BH₄⁸⁺ as a square pyramid: a lower bound from the local energy, built term by term

An electron moves around these fixed nuclei, with positions (x, y, z) in bohr:
  1: charge 5 at (0, 0, 0.007)
  2: charge 1 at (0.226, 0, −0.217)
  3: charge 1 at (0, 0.226, −0.217)
  4: charge 1 at (−0.226, 0, −0.217)
  5: charge 1 at (0, −0.226, −0.217)
E is the ground-state energy. In atomic units, without the constant repulsion between the nuclei, H = −∇²/2 + V, where V is the sum over the nuclei of −(charge)/(distance from the nucleus). Write Δ for ∇².
A variational calculation with many Gaussians gives E ≈ −24.521 (computed). The task is to prove a lower bound without a basis set.

Terms that are alike share a coefficient, and are written as sums:
  Σ is over all the nuclei
  Σ_A is over nucleus 1
  Σ_B is over nuclei 2, 3, 4 and 5
  Σ_K is over the pairs (1, 2), (1, 3), (1, 4) and (1, 5), 0.32 apart
  Σ_L is over the pairs (2, 3), (2, 5), (3, 4) and (4, 5), 0.32 apart
  Σ_U is over the triples (1, 2, 4) and (1, 3, 5)
Inside a sum, a, b and d are the electron's distances from the first, second and third nucleus. So |∇a| = 1 and Δa = 2/a, and c = ∇a·∇b is the cosine of the angle between the directions to the two nuclei. Also r² = x² + y² + z².

The local energy of φ = exp(−S) is
  W = Hφ/φ = V + ΔS/2 − |∇S|²/2.
For any state ψ, integration by parts gives ⟨ψ|H − W|ψ⟩ = ∫|∇ψ − ψ∇φ/φ|²/2 ≥ 0, so E ≥ inf W (Barta's inequality). Here S must be finite inside the region. It may have cusps, but no kink across a surface, which would add a delta function to W. W is concave in the coefficients of S, so optimizing them is a convex problem with one constraint for each configuration, and only a few constraints are active. Adding a multiple of f to S changes W at the rate Δf/2 − ∇S·∇f. It can raise the best bound by at most its coefficient times the sum of these rates, weighted by the active constraints' Lagrange multipliers. Limits are for ε → 0⁺. Where W diverges, the constraint is that its leading coefficient is not negative, and the rates are those of that coefficient. The rates use the printed coefficients. Multipliers and optimized values are only computed. The multipliers add up to 1, apart from those where W diverges, and negligible ones are left out. “Proved” means that W ≥ the bound was verified for all configurations by interval arithmetic on boxes, with 1/r as a coordinate far away, and with each pole bounded through its coefficient. Proved bounds are rounded down, and the gaps and their percentages come from the bounds and E as printed.

Start with S = α Σ_A(a) + β Σ_B(a), a product of orbitals on all the nuclei. W's poles at the nuclei must not be negative, so α ≥ 5 and β ≥ 1. But far away all the ∇a are parallel, so |∇S|² tends to at least 81, and the best bound is only −81/2. S needs each cusp only near its own nucleus.

Each new term comes from a scan of simple ones, with additive constants sized from the variational calculation. Every candidate in turn is added, with all the coefficients roughly optimized, and one is picked by how close its bound comes to the computed E, with a penalty for a long formula. The other candidates shown are sampled afterwards, favouring those that gain, but leaving out any that beat it or nearly tie. Pairs of the candidates shown are tried too, though some may be skipped. A pair is kept only if it looks clearly better than those tried that include the term picked and have no tiny coefficient. The search also tries dropping a term that it added earlier, or changing any additive constant in it. These tries are reported only when they are adopted.

Round 1. About 160 candidates are tried for a term γf, including these:
  f = ln(Σ(exp(−6a))), for which, with m for the sum, ∇m = Σ((−6 exp(−6a))∇a), Δm = Σ((36 − 12/a) exp(−6a)) and Δf = Δm/m − |∇m|²/m².
  f = ln(10 Σ_A(exp(−2.5a)) + Σ_B(exp(−2.5a))).
  f = ln(0.03 Σ_A(exp(−2.5a)) + Σ_B(exp(−2.5a))).
  f = Σ_A(a²/(0.2 + a)), Δf = Σ_A(6/(0.2 + a) − 6a/(0.2 + a)² + 2a²/(0.2 + a)³).
  f = Σ_U(abd/(a + b + d)²).
With all the coefficients optimized again:
  f | best γ | bound
  ln(Σ(exp(−6a))) | −0.19 | −26.4
  ln(10 Σ_A(exp(−2.5a)) + Σ_B(exp(−2.5a))) | −2.7 | −25.1
  ln(0.03 Σ_A(exp(−2.5a)) + Σ_B(exp(−2.5a))) | −1.1 | −28.4
  Σ_A(a²/(0.2 + a)) | −0.80 | −35.9
  Σ_U(abd/(a + b + d)²) | 3.7 | −26.7
Keep ln(10 Σ_A(exp(−2.5a)) + Σ_B(exp(−2.5a))), so that S = α Σ_A(a) + β Σ_B(a) + γ ln(10 Σ_A(exp(−2.5a)) + Σ_B(exp(−2.5a))).
With γ = −2.7, β = 0.04 and α = −0.5, E ≥ −25.09 is proved, which leaves a gap of 0.57 to the computed E.
At the optimum, the active constraints are:
  (1) (0.076, 0.076, 0.106), 0.15 from nucleus 1: multiplier 0.59
  (2) (0, 0, −0.27), 0.23 from nuclei 2, 3, 4 and 5: multiplier 0.38
  (3) (0, 0.28, −0.25), 0.063 from nucleus 3: multiplier 0.03

Round 2. About 150 candidates are tried for a term δf, including these:
  f = Σ_K(ln(0.2 + ab)), Δf = Σ_K(2a/(b(0.2 + ab)) + 2b/(a(0.2 + ab)) + 2c/(0.2 + ab) − a²/(0.2 + ab)² − b²/(0.2 + ab)² − 2abc/(0.2 + ab)²).
  f = ln(0.2 + r²), Δf = 6/(0.2 + r²) − 4r²/(0.2 + r²)².
  f = ln(Σ(exp(−6a))).
  f = Σ_K(ln(a + b)), Δf = Σ_K(2/(a(a + b)) + 2/(b(a + b)) − 2(1 + c)/(a + b)²).
  f = Σ_L((a − b)²/(a + b)²), Δf = Σ_L(4(a − b)/(a(a + b)²) − 4(a − b)/(b(a + b)²) + 4(1 − c)/(a + b)² − 4(a − b)²/(a(a + b)³) − 4(a − b)²/(b(a + b)³) + 12(1 + c)(a − b)²/(a + b)⁴).
  f = Σ_K(a/(1 + b)), Δf = Σ_K(2/(a(1 + b)) − 2a/(b(1 + b)²) − 2c/(1 + b)² + 2a/(1 + b)³).
With all the coefficients optimized again:
  f | rates at (1), (2), (3) | weighted sum | best δ | bound
  Σ_K(ln(0.2 + ab)) | 3.5, 8.7, 0.050 | 5.4 | 0.059 | −24.91
  ln(0.2 + r²) | 4.4, −0.22, −6.7 | 2.3 | 0.13 | −24.85
  ln(Σ(exp(−6a))) | 6.3, 0.47, −31 | 3.0 | 0.016 | −25.05
  Σ_K(ln(a + b)) | −30, −1.9, −24 | −19 | −0.023 | −24.74
  Σ_L((a − b)²/(a + b)²) | 3.0, 35, −49 | 14 | 0.0016 | −25.06
  Σ_K(a/(1 + b)) | 1.8, −5.8, −14 | −1.6 | −0.25 | −24.81
Keep Σ_K(ln(a + b)), so that S = α Σ_A(a) + β Σ_B(a) + γ ln(10 Σ_A(exp(−2.5a)) + Σ_B(exp(−2.5a))) + δ Σ_K(ln(a + b)).
With δ = −0.023, γ = −2.7, β = 0.09 and α = −0.398, E ≥ −24.75 is proved, which leaves a gap of 0.23.
At the optimum, the active constraints are:
  (1) (0, 0, 0.19), 0.18 from nucleus 1: multiplier 0.39
  (2) (0.33, 0, −0.26), 0.11 from nucleus 2: multiplier 0.31
  (3) (0, 0, −0.11), 0.12 from nucleus 1: multiplier 0.3

Round 3. About 150 candidates are tried for a term ηf, including these:
  f = Σ_U(abd/(a + b + d)³).
  f = Σ_L(ln(a + b)), Δf = Σ_L(2/(a(a + b)) + 2/(b(a + b)) − 2(1 + c)/(a + b)²).
  f = x²y²/(0.2 + r²)², Δf = 2x²/(0.2 + r²)² + 2y²/(0.2 + r²)² − 44x²y²/(0.2 + r²)³ + 24r²x²y²/(0.2 + r²)⁴.
  f = Σ_K(1/(0.2 + ab)), Δf = Σ_K(−2a/(b(0.2 + ab)²) − 2b/(a(0.2 + ab)²) − 2c/(0.2 + ab)² + 2a²/(0.2 + ab)³ + 2b²/(0.2 + ab)³ + 4abc/(0.2 + ab)³).
  f = Σ_L(ab/(a + b)), Δf = Σ_L(2a/(b(a + b)) + 2b/(a(a + b)) + 2c/(a + b) − 2a(2 + c)/(a + b)² − 2b(2 + c)/(a + b)² + 4ab(1 + c)/(a + b)³).
  f = z/√(0.02 + r²), Δf = 3r²z/((0.02 + r²)²√(0.02 + r²)) − 5z/((0.02 + r²)√(0.02 + r²)).
With all the coefficients optimized again:
  f | rates at (1), (2), (3) | weighted sum | best η | bound
  Σ_U(abd/(a + b + d)³) | −0.42, −0.068, −2.2 | −0.84 | −0.11 | −24.682
  Σ_L(ln(a + b)) | −37, −27, 72 | −1.2 | −0.0034 | −24.737
  x²y²/(0.2 + r²)² | 0, 0.77, 0 | 0.24 | 0.060 | −24.727
  Σ_K(1/(0.2 + ab)) | 74, 63, −89 | 22 | 0.0049 | −24.676
  Σ_L(ab/(a + b)) | −7.2, −1.3, 8.1 | −0.78 | −0.020 | −24.729
  z/√(0.02 + r²) | −31, 2.7, 51 | 4.0 | 0.0093 | −24.717
Keep Σ_K(1/(0.2 + ab)), so that S = α Σ_A(a) + β Σ_B(a) + γ ln(10 Σ_A(exp(−2.5a)) + Σ_B(exp(−2.5a))) + δ Σ_K(ln(a + b)) + η Σ_K(1/(0.2 + ab)).
With η = 0.005, δ = −0.022, γ = −2.88, β = 0.08 and α = −0.656, E ≥ −24.679 is proved, which leaves a gap of 0.16.
At the optimum, the active constraints are:
  (1) (0, 0.39, −0.26), 0.17 from nucleus 3: multiplier 0.43
  (2) (0, 0, −0.15), 0.16 from nucleus 1: multiplier 0.33
  (3) (0, 0, 0.12), 0.11 from nucleus 1: multiplier 0.24
  (4) (ε, 0, 0.007), on nucleus 1: εW → α − 2.12γ + 12.6δ − 31.8η − 5 (to three digits), multiplier 0.25

Round 4. About 140 candidates are tried for a term ζf, including these:
  f = Σ_L((a − b)²), Δf = Σ_L(12 − 4a/b − 4b/a − 4c).
  f = Σ_K(ln(0.2 + (a − b)²)), Δf = Σ_K(4(a − b)/(a(0.2 + (a − b)²)) − 4(a − b)/(b(0.2 + (a − b)²)) + 4(1 − c)/(0.2 + (a − b)²) + 8(a − b)²(c − 1)/(0.2 + (a − b)²)²).
  f = Σ_A(ln(0.2 + a)), Δf = Σ_A(2/(a(0.2 + a)) − 1/(0.2 + a)²).
  f = ln(Σ(exp(−4a))), for which, with m for the sum, ∇m = Σ((−4 exp(−4a))∇a), Δm = Σ((16 − 8/a) exp(−4a)) and Δf = Δm/m − |∇m|²/m².
  f = 1/(0.2 + r²), Δf = 8r²/(0.2 + r²)³ − 6/(0.2 + r²)².
With all the coefficients optimized again:
  f | rates at (1), (2), (3), (4) | weighted sum | best ζ | bound
  Σ_L((a − b)²) | −2.8, 7.4, 2.5, 0 | 1.8 | 0.016 | −24.662
  Σ_K(ln(0.2 + (a − b)²)) | −2.7, 56, −42, −8.5 | 5.1 | 0.013 | −24.623
  Σ_A(ln(0.2 + a)) | −7.13, 2.89, 3.56, 5.00 | −0.0078 | no gain (meaning under about 1% of what is left to gain)
  ln(Σ(exp(−4a))) | 8.47, −10.5, 2.42, −1.89 | 0.29 | 0.030 | −24.670
  1/(0.2 + r²) | 28, −29, −27, 0 | −4.0 | −0.0013 | −24.672
Keep Σ_K(ln(0.2 + (a − b)²)), so that S = α Σ_A(a) + β Σ_B(a) + γ ln(10 Σ_A(exp(−2.5a)) + Σ_B(exp(−2.5a))) + δ Σ_K(ln(a + b)) + η Σ_K(1/(0.2 + ab)) + ζ Σ_K(ln(0.2 + (a − b)²)).
With ζ = 0.013, η = 0.004, δ = −0.024, γ = −3.09, β = 0.0307 and α = −1.003, E ≥ −24.626 is proved, which leaves a gap of 0.11.
At the optimum, the active constraints are:
  (1) (0, 0.41, −0.27), 0.19 from nucleus 3: multiplier 0.32
  (2) (0.068, 0.068, 0.116), 0.15 from nucleus 1: multiplier 0.3
  (3) (0, 0, −0.26), 0.23 from nuclei 2, 3, 4 and 5: multiplier 0.26
  (4) (0, 0, −0.084), 0.091 from nucleus 1: multiplier 0.12
  (5) (ε, 0, 0.007), on nucleus 1: εW → α − 2.12γ + 12.6δ − 31.8η − 8.45ζ − 5 (to three digits), multiplier 0.48

Round 5. About 130 candidates are tried for a term κf, including these:
  f = Σ_U(1/(a + b + d)).
  f = Σ_L(ab/(0.1 + a + b)), Δf = Σ_L(2a/(b(0.1 + a + b)) + 2b/(a(0.1 + a + b)) + 2c/(0.1 + a + b) − 2a(2 + c)/(0.1 + a + b)² − 2b(2 + c)/(0.1 + a + b)² + 4ab(1 + c)/(0.1 + a + b)³).
  f = Σ_K(a/(a + b)), Δf = Σ_K(2/(a(a + b)) − 2(2 + c)/(a + b)² − 2a/(b(a + b)²) + 4a(1 + c)/(a + b)³).
  f = Σ_L(ab/(a + b)).
With all the coefficients optimized again:
  f | rates at (1), (2), (3), (4), (5) | weighted sum | best κ | bound
  Σ_U(1/(a + b + d)) | 17, 23, −14, −99, −4.9 | −5.5 | −0.0048 | −24.606
  Σ_L(ab/(0.1 + a + b)) | −5.7, −4.9, 3.4, 9.0, 0 | −1.3 | −0.054 | −24.569
  Σ_K(a/(a + b)) | −0.29, −2.1, −17, 35, 13 | 5.3 | 0.0059 | −24.603
  Σ_L(ab/(a + b)) | −6.0, −5.0, 2.8, 8.8, 0 | −1.6 | −0.035 | −24.573
Keep Σ_L(ab/(0.1 + a + b)), so that S = α Σ_A(a) + β Σ_B(a) + γ ln(10 Σ_A(exp(−2.5a)) + Σ_B(exp(−2.5a))) + δ Σ_K(ln(a + b)) + η Σ_K(1/(0.2 + ab)) + ζ Σ_K(ln(0.2 + (a − b)²)) + κ Σ_L(ab/(0.1 + a + b)).
With κ = −0.054, ζ = 0.017, η = 0.0057, δ = −0.0237, γ = −3.27, β = 0.0276 and α = −1.299, E ≥ −24.572 is proved, which leaves a gap of 0.051.

In all, S = −1.299 Σ_A(a) + 0.0276 Σ_B(a) − 3.27 ln(10 Σ_A(exp(−2.5a)) + Σ_B(exp(−2.5a))) − 0.0237 Σ_K(ln(a + b)) + 0.0057 Σ_K(1/(0.2 + ab)) + 0.017 Σ_K(ln(0.2 + (a − b)²)) − 0.054 Σ_L(ab/(0.1 + a + b))
gives E ≥ −24.572. The gap is 0.21% of the binding energy, −E.